Sums of squares for a spin-½ chain with XIX, YIY and ZZ terms

Each site n ∈ ℤ has a spin ½, with Pauli matrices Xₙ, Yₙ, Zₙ, and

H = Σₙ [XₙXₙ₊₂ + YₙYₙ₊₂ − ZₙZₙ₊₁].

Bound the ground-state energy per site, e, by writing H as a constant plus squares.

Bounds are rounded outwards (lower ones down, upper ones up), but values after ≈ are rounded to the nearest. Gaps come from the printed numbers.

Term by term, e ≥ −3. Anticommuting terms do better: (X₁X₃ − Z₂Z₃ + Y₃Y₅)² = 3, so e ≥ −√3 ≥ −1.733.

A square A†A has a nonnegative mean, and a Pauli string's lies in [−1, 1]. Write ≃ for equality once summed over translates.
A = 8 − 3Z₂Z₃ − 3Z₃Z₄ + 5X₁X₃ + 5Y₃Y₅ has A†A = 132 − 48Z₂Z₃ − 48Z₃Z₄ + 80X₁X₃ + 18Z₂Z₄ + 80Y₃Y₅ ≃ 132 − 96Z₁Z₂ + 80X₁X₃ + 80Y₁Y₃ + 18Z₁Z₃.
B = 1 + X₁X₃ + Y₁Y₃ − Z₁Z₃ has B†B = 4 + 4X₁X₃ + 4Y₁Y₃ − 4Z₁Z₃.
The summand of H is then ≃ (1/98) A†A + (9/196) B†B − 75/49 − (1/49) Z₁Z₂, so e ≥ −75/49 − 1/49 = −76/49 ≈ −1.5510.

Matrix-product states of bond dimension χ give e ≤ −1.247 (χ = 2), −1.315 (χ = 4), −1.329 (χ = 8), −1.333 (χ = 16) and −1.335 (χ = 32). From its unrounded means, the best has ⟨A†A⟩ = 16.9 and ⟨B†B⟩ = 0.56. With their weights these contribute 0.172 + 0.026 = 0.198 to its excess of about 0.216 over −76/49, and the leftover strings the rest. The best product state found has −1.000, which puts the correlation energy at about 0.335. Gaps to −1.335 below are fractions of that.

A semidefinite program finds the best squares built from all strings, of limited length, in a window of sites, with leftover terms of H bounded by their size:

most factors | most sites spanned | window | strings | e ≥ | gap | time
1 | 1 | 4 | 13 | −3 | 497% | 0.02 s
1 | 1 | 12 | 37 | −3 | 497% | 0.02 s
2 | 2 | 4 | 40 | −2.00001 | 199% | 0.03 s
2 | 2 | 10 | 112 | −2.00001 | 199% | 0.05 s
2 | 3 | 6 | 100 | −1.514 | 53% | 0.06 s
3 | 3 | 4 | 112 | −2.00001 | 199% | 0.04 s
3 | 3 | 6 | 208 | −1.496 | 48% | 0.1 s
2 | 3 | 10 | 184 | −1.455 | 36% | 0.1 s
3 | 3 | 8 | 304 | −1.463 | 38% | 0.3 s
3 | 3 | 12 | 496 | −1.423 | 26% | 1 s
3 | 4 | 6 | 397 | −1.489 | 46% | 0.4 s
4 | 4 | 6 | 640 | −1.489 | 46% | 1 s
4 | 4 | 8 | 1024 | −1.461 | 38% | 8 s

So −1.423 ≤ e ≤ −1.335. The lower bound comes from the row (3, 3, 12), by a separate certificate that is not printed. The row (2, 3, 10) falls from −1.455 to −1.465 when the squares may not use Zₙ anywhere, −1.463 without YₙXₙ₊₂ and −1.463 without XₙYₙ₊₂. Strings that it uses less were not tested.

uncertified mean | best row's optimum | trial state
XₙXₙ₊₂ | −0.642 | −0.624
YₙYₙ₊₂ | −0.642 | −0.578
ZₙZₙ₊₁ | 0.138 | 0.133
ZₙZₙ₊₂ | −0.418 | −0.341